Order of two Bloch levels at Γ in a tetragonal lattice with space group P4₂bc

A particle in the infinite continuum has H = −∇² + V, with

V = −1.5 C₁ + 2 C₂ + 2.5 C₃
C₁ = sin 2x sin y − sin x sin 2y
C₂ = sin 2z
C₃ = sin 2x sin y cos z + sin x sin 2y cos z

The coordinates are the phases bᵢ·r of the cell's reciprocal basis, so ∇² = ∂x² + ∂y² + 1.5∂z², with energies in units of ħ²b₁²/2m. Reciprocal vectors G = (h, j, l) have integer entries, and |G|² = h² + j² + 1.5l².

At Bloch vector k = (0, 0, 0), sector A is odd under (x, y, z) → (−x + π, y + π, z) and (y, −x, z + π). Sector B is odd under (−x + π, y + π, z) and (−y + π, −x + π, z + π). Bound their lowest levels, E_A and E_B, and Δ = E_B − E_A.

Bounds are rounded outwards (lower ones down, upper ones up). Percentages and bounds on Δ come from the printed numbers.

Term by term V ≥ −(1.5×2 + 2×1 + 2.5×2) = −10, and subdividing the cell proves V ≥ v = −5.52.

Sector A has symmetrized waves of kinetic energy 1, 2, 2.5, …, of which 14 are needed.

function | kinetic energy t | mean square
f₁ = cos x − cos y | 1 | 1
f₂ = sin x sin y | 2 | 1/4
f₃ = cos x cos z + cos y cos z | 2.5 | 1/2
f₄ = cos 2x cos y − cos x cos 2y | 5 | 1/2
f₅ = cos 2x cos y cos z + cos x cos 2y cos z | 6.5 | 1/4
f₆ = cos x sin 2z − cos y sin 2z | 7 | 1/2
f₇ = sin 2x sin 2y | 8 | 1/4
f₈ = sin x sin y sin 2z | 8 | 1/8
f₉ = cos 3x − cos 3y | 9 | 1
f₁₀ = sin 3x sin y + sin x sin 3y | 10 | 1/2
f₁₁ = cos 3x cos z + cos 3y cos z | 10.5 | 1/2
f₁₂ = sin 3x sin y cos z − sin x sin 3y cos z | 11.5 | 1/4
f₁₃ = cos 3x cos 2y − cos 2x cos 3y | 13 | 1/2
f₁₄ = cos 3x cos 2y cos z + cos 2x cos 3y cos z | 14.5 | 1/4

C₁f₁ = f₂ − f₇ + (1/2) f₁₀
C₂f₁ = f₆
C₃f₁ = (1/2) f₁₂
Vf₁ = −1.5 f₂ + 2 f₆ + 1.5 f₇ − 0.75 f₁₀ + 1.25 f₁₂
C₁f₂ = (1/4) f₁ + (1/4) f₄ − (1/4) f₉ + (1/4) f₁₃
C₂f₂ = f₈
C₃f₂ = (1/4) f₃ − (1/4) f₅ − (1/4) f₁₁ + (1/4) f₁₄
Vf₂ = −0.375 f₁ + 0.625 f₃ − 0.375 f₄ − 0.625 f₅ + 2 f₈ + 0.375 f₉ − 0.625 f₁₁ − 0.375 f₁₃ + 0.625 f₁₄

So f₁ has energy θ = 1, and squared couplings (after normalization) w₂ = 1.5²/4 = 0.5625, w₆ = 2²/2 = 2, w₇ = 1.5²/4 = 0.5625, w₁₀ = 0.75²/2 = 0.28125 and w₁₂ = 1.25²/4 = 0.390625. Orthogonal to f₁ and f₂, H ≥ t + v ≥ 2.5 − 5.52 = −3.02. So E = −3.21 is a lower bound if the Schur complement of H − E on f₁ and f₂ is nonnegative. Each other function lowers that by at most the product of its couplings over t + v − E, which leaves [[a, b], [b, c]], with
a = 4.21 − 2/4.69 − 0.5625/5.69 − 0.28125/7.69 − 0.390625/9.19 ≥ 3.605
c = 1.3025 − 0.1953125/0.19 − 0.0703125/2.69 − (25/256)/4.19 − 0.5/5.69 − 0.140625/6.69 − 0.1953125/8.19 − 0.0703125/10.69 − (25/256)/12.19 ≥ 0.077
b = −0.375
As a > 0 and ac ≥ b², E_A ≥ −3.21. From above, f₁ + u f₂ has energy (1 − 0.75 u + 0.5 u²)/(1 + 0.25 u²), and u = 1.1 gives E_A ≤ 0.60.

Sector B starts at t = 1, 2.5, 2.5, …, of which 14 are needed.

function | t | mean square
g₁ = cos x + cos y | 1 | 1
g₂ = sin x sin y cos z | 3.5 | 1/8
g₃ = sin x sin y sin z | 3.5 | 1/8
g₄ = cos x sin 2z + cos y sin 2z | 7 | 1/2
g₅ = sin 2x sin 2y cos z | 9.5 | 1/8
g₆ = sin 2x sin 2y sin z | 9.5 | 1/8
g₇ = sin 3x sin y − sin x sin 3y | 10 | 1/2
g₈ = sin 3x sin y cos z + sin x sin 3y cos z | 11.5 | 1/4
g₉ = sin 3x sin y sin z + sin x sin 3y sin z | 11.5 | 1/4
g₁₀ = sin x sin y sin 3z | 15.5 | 1/8
g₁₁ = sin 3x sin y sin 2z − sin x sin 3y sin 2z | 16 | 1/4
g₁₂ = sin 2x sin 2y sin 3z | 21.5 | 1/8
g₁₃ = sin 3x sin y sin 3z + sin x sin 3y sin 3z | 23.5 | 1/4
g₁₄ = cos x cos 4z + cos y cos 4z | 25 | 1/2

C₁g₁ = (1/2) g₇
C₂g₁ = g₄
C₃g₁ = g₂ + g₅ + (1/2) g₈
Vg₁ = 2.5 g₂ + 2 g₄ + 2.5 g₅ − 0.75 g₇ + 1.25 g₈
C₁g₄ = (1/2) g₁₁
C₂g₄ = (1/2) g₁ − (1/2) g₁₄
C₃g₄ = (1/2) g₃ + (1/2) g₆ + (1/4) g₉ + (1/2) g₁₀ + (1/2) g₁₂ + (1/4) g₁₃
Vg₄ = g₁ + 1.25 g₃ + 1.25 g₆ + 0.625 g₉ + 1.25 g₁₀ − 0.75 g₁₁ + 1.25 g₁₂ + 0.625 g₁₃ − g₁₄

Here θ = 1, and w₂ = 2.5²/8 = 0.78125, w₄ = 2²/2 = 2, w₅ = 2.5²/8 = 0.78125, w₇ = 0.75²/2 = 0.28125 and w₈ = 1.25²/4 = 0.390625. Keeping g₁ and g₄, with E = −3.03 below 2.5 − 5.52:
a = 4.03 − 0.78125/1.01 − 0.78125/7.01 − 0.28125/7.51 − 0.390625/9.01 ≥ 3.064
c = 5.015 − 0.1953125/1.01 − 0.1953125/7.01 − (25/256)/9.01 − 0.1953125/13.01 − 0.140625/13.51 − 0.1953125/19.01 − (25/256)/21.01 − 0.5/22.51 ≥ 4.72
b = 1
As a > 0 and ac ≥ b², E_B ≥ −3.03. From above, g₁ + u g₄ has energy (1 + 2 u + 3.5 u²)/(1 + 0.5 u²), and u = −0.32 gives E_B ≤ 0.69.

So far −3.63 ≤ Δ ≤ 3.9, which leaves the order open. Now let P project on a sector's n functions of least kinetic energy, listed above or not. Ritz's upper bound ignores the rest. Schur's lower bound keeps the couplings to them, but lowers V to −5.52 among them. Aronszajn's lowers W = V + 5.52 ≥ 0 to WP(PWP)⁻¹PW, and also bounds the second level, which Temple's inequality needs.

sector | n | Ritz (upper) | Schur | Aronszajn | Temple | (upper − best lower)/splitting | time
A | 1 | 1.00 | −3.66 | −3.55 | no bound | 2980% | 4 ms
A | 4 | 0.46 | −0.91 | −0.73 | no bound | 779% | 4 ms
A | 9 | 0.24 | −0.49 | −0.33 | −9.56 | 373% | 5 ms
A | 20 | −0.023 | −0.093 | −0.088 | −0.780 | 43% | 7 ms
A | 44 | −0.0626 | −0.0690 | −0.0687 | −0.1967 | 4.0% | 12 ms
A | 97 | −0.067676 | −0.067751 | −0.067749 | −0.070441 | 0.048% | 31 ms
A | 215 | −0.06774078 | −0.06774094 | −0.06774095 | −0.06775069 | 0.00010% | 0.1 s
B | 1 | 1.00 | −3.03 | −3.03 | no bound | 2640% | 4 ms
B | 3 | 1.00 | −2.44 | −2.16 | no bound | 2070% | 4 ms
B | 8 | 0.57 | −0.66 | −0.45 | −23.45 | 668% | 5 ms
B | 18 | 0.19 | 0.02 | 0.03 | −1.45 | 105% | 6 ms
B | 40 | 0.0916 | 0.0830 | 0.0835 | −0.0852 | 5.3% | 10 ms
B | 90 | 0.08509 | 0.08491 | 0.08491 | 0.07861 | 0.12% | 28 ms
B | 199 | 0.08493347 | 0.08493300 | 0.08493300 | 0.08490341 | 0.00031% | 0.1 s

Hence 0.15267378 ≤ Δ ≤ 0.15267441, and A is lower. Among all the levels at this k (uncertified), E_A is band 5 and E_B is band 6.

First-order perturbation theory gives Δ = 0, missing the splitting. Second order gives 1 − 0.5625/1 − 2/6 − 0.5625/7 − 0.28125/9 − 0.390625/10.5 ≈ −0.045 for A, which is provably too high, by about 15% of |Δ|. For B it gives 1 − 0.78125/2.5 − 2/6 − 0.78125/8.5 − 0.28125/9 − 0.390625/10.5 ≈ 0.194, which is provably too high, by about 71% of |Δ|.

Against E_B ≈ 0.085, at n = 8 the Ritz value, 0.568, is 0.483 too high and the Schur bound, −0.659, is 0.744 too low. The omitted part of the state has mean kinetic energy 8.5 and mean potential −0.9 (uncertified), where the bound assumes −5.52. Giving every omitted function the least of their kinetic energies, 7, makes the Schur bound −1.021, which multiplies its error by 1.5. Using the floor −10 instead makes the Schur bound −3.573, which multiplies its error by 4.9.